An electron in a layer with a Coulomb-like wall potential, an electric field and a magnetic field: hypervirial bounds

In effective atomic units, H = −½ d²/dz² − 1/z − 5z + 2z² acts in the 1D continuum region 0 < z < 2, with ψ = 0 on both walls. The electric force is 5, towards the right wall. A magnetic field B = 2 lies in the plane of the walls, and the momentum along them centres its parabola at z = 0. Use moments of the density to locate E, the lowest level, and its force on the wall at z = R = 2, meaning −∂E/∂R at fixed potential.

Bounds, including intermediate ones, are rounded outwards (lower ones down, upper ones up). Gaps come from the printed numbers.

With z = 2x and e = 8E, u = ψ obeys −u″ + Qu = eu, where Q = −4/x − 80x + 64x². Let ∫u² dx = 1 and w = u′(1)². For g(0) = 0, the commutator with g∂ + ∂g gives ⟨Dg⟩ = g(1)w, where Dg = ½g‴ + 2(e − Q)g′ − Q′g. So
  g = x: w = 2e + 4⟨1/x⟩ + 240⟨x⟩ − 256⟨x²⟩
  g = x²: w = 4e⟨x⟩ + 12 + 400⟨x²⟩ − 384⟨x³⟩
  g = x³: w = 6e⟨x²⟩ + 3 + 20⟨x⟩ + 560⟨x³⟩ − 512⟨x⁴⟩
  g = x⁴: w = 8e⟨x³⟩ + 12⟨x⟩ + 28⟨x²⟩ + 720⟨x⁴⟩ − 640⟨x⁵⟩
  g = x⁵: w = 10e⟨x⁴⟩ + 30⟨x²⟩ + 36⟨x³⟩ + 880⟨x⁵⟩ − 768⟨x⁶⟩
  g = x⁶: w = 12e⟨x⁵⟩ + 60⟨x³⟩ + 44⟨x⁴⟩ + 1040⟨x⁶⟩ − 896⟨x⁷⟩
  g = x⁷: w = 14e⟨x⁶⟩ + 105⟨x⁴⟩ + 52⟨x⁵⟩ + 1200⟨x⁷⟩ − 1024⟨x⁸⟩
  g = x⁸: w = 16e⟨x⁷⟩ + 168⟨x⁵⟩ + 60⟨x⁶⟩ + 1360⟨x⁸⟩ − 1152⟨x⁹⟩
If Dg > 0 inside and g(1) ≤ 0, the two sides have opposite signs, so no level has that e. Dg is linear in e, so checking two energies excludes all between. The windows below are placed knowing the levels, from local-energy bounds.

The terms −5z + 2z² are at least −3.125. Removing the wall at z = 2 lowers every level, to the Coulomb level n = 1, so E ≥ −1²/(2·1²) − 3.125 = −3.625. The search therefore starts at e = −29.

g = 2x − 10x² + 27x³ − 66x⁴ + 101x⁵ − 76x⁶ + 22x⁷ has g(1) = 0 and
  x·Dg = e(4x − 40x² + 162x³ − 528x⁴ + 1010x⁵ − 912x⁶ + 308x⁷) + 8 − 39x + 228x² − 3330x³ + 18036x⁴ − 62378x⁵ + 132264x⁶ − 156608x⁷ + 94496x⁸ − 22528x⁹.
At e = −29 that is 8 − 155x + 1388x² − 8028x³ + 33348x⁴ − 91668x⁵ + 158712x⁶ − 165540x⁷ + 94496x⁸ − 22528x⁹, which stays above 0.34 on 0 < x < 1, coming closest near x = 0.16.
At e = −24 that is 8 − 135x + 1188x² − 7218x³ + 30708x⁴ − 86618x⁵ + 154152x⁶ − 164000x⁷ + 94496x⁸ − 22528x⁹, which stays above 0.01 on 0 < x < 1, coming closest near x = 0.42.
This excludes −29 ≤ e ≤ −24.

g = 55x − 222x² + 526x³ − 1303x⁴ + 1889x⁵ − 1055x⁶ − 69x⁷ + 179x⁸ has g(1) = 0 and
  x·Dg = e(110x − 888x² + 3156x³ − 10424x⁴ + 18890x⁵ − 12660x⁶ − 966x⁷ + 2864x⁸) + 220 − 1086x + 8084x² − 82694x³ + 384512x⁴ − 1261137x⁵ + 2522724x⁶ − 2537212x⁷ + 862480x⁸ + 314096x⁹ − 206208x¹⁰.
At e = −24 that is 220 − 3726x + 29396x² − 158438x³ + 634688x⁴ − 1714497x⁵ + 2826564x⁶ − 2514028x⁷ + 793744x⁸ + 314096x⁹ − 206208x¹⁰, which stays above 0.88 on 0 < x < 1, coming closest near x = 0.20.
At e = −23 that is 220 − 3616x + 28508x² − 155282x³ + 624264x⁴ − 1695607x⁵ + 2813904x⁶ − 2514994x⁷ + 796608x⁸ + 314096x⁹ − 206208x¹⁰, which stays above 0.1 on 0 < x < 1, coming closest near x = 0.49.
This excludes −24 ≤ e ≤ −23.

g = x − 21x² + 48x³ + 48x⁴ − 226x⁵ + 215x⁶ − 65x⁷ has g(1) = 0 and
  x·Dg = e(2x − 84x² + 288x³ + 384x⁴ − 2260x⁵ + 2580x⁶ − 910x⁷) + 4 − 108x + 1776x² − 14092x³ + 39708x⁴ + 12619x⁵ − 232980x⁶ + 397168x⁷ − 270640x⁸ + 66560x⁹.
At e = −15 that is 4 − 138x + 3036x² − 18412x³ + 33948x⁴ + 46519x⁵ − 271680x⁶ + 410818x⁷ − 270640x⁸ + 66560x⁹, which stays above 1.1 on 0 < x < 1, coming closest near x = 0.35.
At e = −9 that is 4 − 126x + 2532x² − 16684x³ + 36252x⁴ + 32959x⁵ − 256200x⁶ + 405358x⁷ − 270640x⁸ + 66560x⁹, which stays above 0.48 on 0 < x < 1, coming closest near x = 0.74.
This excludes −15 ≤ e ≤ −9.

Local-energy bounds show that the lowest level is the only one between e = −23 and −15, with the next Δ ≈ 29.2 higher. For each degree of g, linear programs extend chains of excluded windows inwards from those two values until the steps become small, each aimed part of the way to the known level and checked exactly. On what is left, any g with g(1) = 1 puts w between the extremes of Dg.
degree | new windows | e ≥ | e ≤ | gap/Δ | w ≥ | w ≤ | seconds
4 | 0 | −23.0 | −15.0 | 0.27 | 0 | 30 | 0.06
6 | 0 | −23.0 | −15.0 | 0.27 | 12 | 27 | 0.08
8 | 7 | −23.0 | −18.7 | 0.15 | 12.8 | 20.6 | 0.2
10 | 16 | −22.12 | −21.14 | 0.034 | 13.9 | 16.4 | 0.5
12 | 18 | −22.11 | −21.68 | 0.015 | 14.06 | 14.99 | 0.6
14 | 6 | −22.03 | −21.69 | 0.012 | 14.21 | 14.95 | 0.4
16 | 5 | −22.00 | −21.70 | 0.010 | 14.28 | 14.93 | 0.5
The best of these give −2.750 ≤ E ≤ −2.712, and the force w/(2R³) = w/16 lies between 0.892 and 0.934.

The eigenfunction has e ≈ −21.95, ⟨1/x⟩ ≈ 2.634, ⟨x⟩ ≈ 0.4765 and ⟨x²⟩ ≈ 0.2602 (uncertified), so the first relation reads w ≈ −43.90 + 10.54 + 114.36 − 66.61 ≈ 14.4.